Ce⁴⁰⁺ with a weaker or stronger exclusion principle

Ce⁴⁰⁺ (argon-like cerium) has 18 electrons and a fixed nucleus, with H = Σᵢ(−½∇ᵢ² − 58/rᵢ) + W (continuum, nonrelativistic, atomic units), where W sums 1/rᵢⱼ over 153 pairs. Suppose that the electrons were fermions with g spin states: g = 2 is the real case, and g = 18 has the same lowest energy as bosons. Bound the lowest energy E(g) for g = 1, 2, 3, 4, 8 and 18.

Bounds on energies and on their ratios are rounded outwards (lower ones down, upper ones up). Gaps and percentages come from the printed numbers.

Without W, shell n holds gn² particles at −1682/n²:

g | shell populations | Σ 1/(2n²) | E(g) ≥
1 | 1, 4, 9, 4 | 13/8 | −5467
2 | 2, 8, 8 | 22/9 | −8224
3 | 3, 12, 3 | 19/6 | −10653
4 | 4, 14 | 15/4 | −12615
8 | 8, 10 | 21/4 | −17661
18 | 18 | 9 | −30276

Smearing the 18 electrons to Gaussians of width s lowers their repulsion, and their difference from a screening charge (charges q shaped like exp(−r²/a²)) has a positive Coulomb energy. Dropping that square gives Onsager's inequality W ≥ Σᵢu(rᵢ) − D, with u(r) = maxₛ[Σq erf(r/√(a² + s²))/r − 1/(√(2π)s)] and D = ΣΣqq′/√(π(a² + a′²)). That leaves independent electrons, whose lowest levels we add up. This holds for every g, with g(2l + 1) places in each level of −½∇² − 58/r + u.

For g = 1, (q, a) = (1, 0.034), (2.9, 0.077), (8.3, 0.18), (5.7, 0.42) gives D ≤ 643.36 and, per electron, the lower bounds 1s −1568.90, 2s −333.00, 2p³ −327.63, 3s −127.50, 3p³ −124.70, 3d⁵ −119.26, 4s −65.42, 4p³ −64.06, so E(1) ≥ −4240.29 − 643.36 ≥ −4884. Hartree–Fock for 1s 2s 2p³ 3s 3p³ 3d⁵ 4s 4p³ gives E(1) ≤ −4830.

For g = 2, (q, a) = (1.8, 0.026), (6.7, 0.077), (9.4, 0.23) gives D ≤ 978.48 (the unrounded sum of self-energies near 49.7, 233, 153 and cross terms near 167, 82.5, 293) and, per electron, the lower bounds 1s² −1513.98, 2s² −308.92, 2p⁶ −299.13, 3s² −118.90, 3p⁶ −115.04, so E(2) ≥ −6368.62 − 978.48 ≥ −7348. Hartree–Fock for [Ne] 3s² 3p⁶ gives E(2) ≤ −7236.

For g = 3, (q, a) = (2.5, 0.023), (10, 0.079), (5.4, 0.21) gives D ≤ 1355.33 and, per electron, the lower bounds 1s³ −1464.72, 2s³ −289.40, 2p⁹ −275.88, 3s³ −113.61, so E(3) ≥ −8086.11 − 1355.33 ≥ −9442. Hartree–Fock for 1s³ 2s³ 2p⁹ 3s³ gives E(3) ≤ −9272.

For g = 4, (q, a) = (2.7, 0.02), (4.9, 0.057), (10.3, 0.11) gives D ≤ 1685.70 and, per electron, the lower bounds 1s⁴ −1427.35, 2s⁴ −276.18, 2p¹⁰ −260.38, so E(4) ≥ −9417.92 − 1685.70 ≥ −11104. Hartree–Fock for 1s⁴ 2s⁴ 2p¹⁰ gives E(4) ≤ −10885.

For g = 8, (q, a) = (1.8, 0.013), (4.4, 0.024), (3.5, 0.056), (8.3, 0.12) gives D ≤ 2197.76 and, per electron, the lower bounds 1s⁸ −1359.12, 2s⁸ −268.50, 2p² −251.10, so E(8) ≥ −13523.16 − 2197.76 ≥ −15721. Hartree–Fock for 1s⁸ 2s⁸ 2p² gives E(8) ≤ −15374.

For g = 18, (q, a) = (2.4, 0.011), (9.6, 0.022), (5.9, 0.043) gives D ≤ 4943.20 (the unrounded sum of self-energies near 209, 1671, 323 and cross terms near 1057, 360, 1323) and, per electron, the lower bounds 1s¹⁸ −1158.44, so E(18) ≥ −20851.92 − 4943.20 ≥ −25796. Hartree–Fock for 1s¹⁸ gives E(18) ≤ −25019. By hand, 18 copies of exp(−ζr) with ζ = 58 − 5 × 17/16 = 52.6875 give −18ζ²/2 ≤ −24983.

Each gap, split by evaluating the steps in the determinant, against its exchange and self-interaction energy X (uncertified):

g | gap | gap/upper bound's size | smearing loss | dropped square | the rest | X | gap/X
1 | 54 | 1.1% | 20 | 32 | 2 | 100 | 0.54
2 | 112 | 1.5% | 51 | 59 | 2 | 124 | 0.90
3 | 170 | 1.8% | 79 | 89 | 2 | 147 | 1.2
4 | 219 | 2.0% | 102 | 115 | 2 | 166 | 1.3
8 | 347 | 2.3% | 159 | 184 | 4 | 190 | 1.8
18 | 777 | 3.1% | 337 | 432 | 8 | 292 | 2.7

Thomas–Fermi theory would make E proportional to g^(2/3), which ratios of the bounds can test.

g | (g/2)^(2/3) | E(g)/E(2), certified | that scaling is
1 | 0.630 | 0.657 to 0.675 | too small
3 | 1.310 | 1.261 to 1.305 | too large
4 | 1.587 | 1.481 to 1.535 | too large
8 | 2.520 | 2.092 to 2.173 | too large
18 | 4.327 | 3.404 to 3.565 | too large

So the exclusion principle costs Ce⁴⁰⁺ between 17671 and 18560 hartree.